Onsager's lower bound for Ag¹⁷⁺

Ag¹⁷⁺ (zinc-like silver) has 30 electrons and a fixed nucleus, with H = Σᵢ(−½∇ᵢ² − 47/rᵢ) + W (continuum, nonrelativistic, atomic units), where W sums 1/rᵢⱼ over 435 pairs. Bound its lowest energy E by replacing W with a one-electron potential.

Bounds are rounded outwards (lower ones down, upper ones up). Gaps and percentages come from the printed numbers.

The Hartree–Fock determinant [Ar] 3d¹⁰ 4s² ¹S gives E ≤ −5087. Its repulsion, 1433, is a spherical Hartree energy of 1563 less X = 130 for exchange and self-interaction. Dropping W leaves hydrogenic shells with 2, 8, 18 and 2 electrons, so E ≥ −47²(2/2 + 8/8 + 18/18 + 2/32) ≥ −6766.

Smear each electron into a unit cloud ∝ exp(−|x − xᵢ|²/s²). By Newton's theorem two clouds repel by at most 1/rᵢⱼ, and the 30 clouds minus any screening charge σ have positive Coulomb energy, a square that we drop. If σ is a sum of Gaussians with charges q and radii a,

W ≥ Σᵢu(rᵢ) − D,  u(r) = Σq erf(r/√(a² + s²))/r − 1/(√(2π)s),  D = ΣΣqq′/√(π(a² + a′²)).

The electrons are now independent, so E is at least the sum of the 30 lowest levels of −½∇² − 47/r + u, less D. One Gaussian, with q = 26.7, a = 0.21 and s = 0.073, makes u = 26.7 erf(r/√0.049429)/r − 1/(0.073√(2π)) and D = 26.7²/(0.21√(2π)) ≤ 1354.30. Sturm counts bound the levels from below, per electron: 1s² −975.68, 2s² −161.36, 2p⁶ −157.38, 3s² −46.39, 3p⁶ −42.92, 3d¹⁰ −34.78, 4s² −24.74, so E ≥ −3965.94 − 1354.30 ≥ −5321.

Mean radii run from 0.032 to 0.82, so let each electron take, at each r, the allowed s that makes u largest. Each row refits the parameters (the first four rows start from the later ones), and its gap is measured from −5087.

Gaussians in σ | total charge | allowed widths | E ≥ | gap | gap/X | seconds
1 | 26.7 | 0.073 | −5321 | 234 | 1.80 | 0.8
4 | 29.9 | 0.064 | −5285 | 198 | 1.52 | 0.6
4 | 29.92 | 0.04, 0.11 | −5234 | 147 | 1.13 | 0.9
4 | 29.9 | 0.032, 0.062, 0.13 | −5223 | 136 | 1.05 | 0.9
1 | 25.8 | all | −5277 | 190 | 1.46 | 0.5
2 | 28.8 | all | −5213 | 126 | 0.969 | 0.7
3 | 29.4 | all | −5209 | 122 | 0.938 | 2
4 | 29.9 | all | −5208 | 121 | 0.931 | 3

Of the first row's gap, more Gaussians alone remove 15%, free widths alone 19%, and both 48%.

With the single width 0.064, (q, a) = (1.1, 0.068), (6, 0.099), (15.8, 0.26), (7, 0.48) gives D ≤ 1438.65 and, per electron, the lower bounds 1s² −959.95, 2s² −156.51, 2p⁶ −150.33, 3s² −44.19, 3p⁶ −40.80, 3d¹⁰ −33.34, 4s² −22.07, so E ≥ −3845.62 − 1438.65 ≥ −5285.

The last row's (q, a) = (1.7, 0.032), (5.9, 0.093), (15.7, 0.26), (6.6, 0.53) gives D ≤ 1508.48 (the unrounded sum of self-energies near 36.0, 149, 378, 32.8 and cross terms near 115, 115, 23.8, 379, 81.7, 198). At a few radii, with one term for each Gaussian and the smeared electron's self-energy last, adding the terms as rounded:

r | best s | u(r) | screened charge 47 − ru
0.02 | 0.023 | 45 + 68 + 68 + 14 − 17 = 178 | 43.4
0.05 | 0.032 | 30.0 + 62.3 + 66.8 + 14.0 − 12.5 = 160.6 | 39.0
0.1 | 0.048 | 16.8 + 48.6 + 63.9 + 13.8 − 8.3 = 134.8 | 33.5
0.2 | 0.079 | 8.5 + 28.9 + 55.1 + 13.3 − 5.0 = 100.8 | 26.8
0.5 | 0.18 | 3.40 + 11.79 + 30.60 + 10.47 − 2.22 = 54.04 | 20.0
1 | 0.42 | 1.70 + 5.89 + 15.63 + 6.36 − 0.95 = 28.63 | 18.4
2 | 0.92 | 0.85 + 2.94 + 7.83 + 3.27 − 0.43 = 14.46 | 18.1

Its lowest levels, beside those of the bare nucleus:

subshell | electrons | −47²/2n² | level ≥ | running sum
1s | 2 | −1105 | −933.84 | −1867.68
2s | 2 | −276 | −151.83 | −2171.34
2p | 6 | −276 | −143.59 | −3032.88
3s | 2 | −123 | −41.84 | −3116.56
3p | 6 | −123 | −38.35 | −3346.66
3d | 10 | −123 | −31.72 | −3663.86
4s | 2 | −69.0 | −17.77 | −3699.40

So E ≥ −3699.40 − 1508.48 ≥ −5208, and the gap of 121 is 2.4% of the upper bound's size and 8.4% of the repulsion. Deleting each Gaussian in turn, without refitting, costs 37, 184, 427 and 34.

Evaluating each step in the determinant splits the gap (uncertified):

source | first row | last row
smearing | 115.0 | 53.4
square: clouds about their mean | 80.6 | 65.5
square: that mean minus σ | 29.9 | 0.3
the rest: orbital relaxation, mesh and rounding | 8.5 | 1.8

The hole energy, u minus the potential of σ, stands in for exchange. Per electron:

orbital | ⟨r⟩ | s there | exchange | hole energy | ratio
1s | 0.032 | 0.026 | −16.2 | −24.3 | 1.5
2s | 0.14 | 0.060 | −6.26 | −11.0 | 1.8
2p | 0.12 | 0.054 | −6.14 | −12.2 | 2.0
3s | 0.38 | 0.13 | −2.89 | −5.14 | 1.8
3p | 0.37 | 0.13 | −2.72 | −5.33 | 2.0
3d | 0.34 | 0.12 | −2.48 | −5.48 | 2.2
4s | 0.82 | 0.33 | −0.797 | −2.17 | 2.7

Summed over the determinant's electrons, hole energies overshoot exchange by 16, 46, 50 and 2.7 in shells n = 1, 2, 3 and 4. The gap is 7.2 times the 4s orbital's binding energy, 16.9, far too coarse for ionization energies.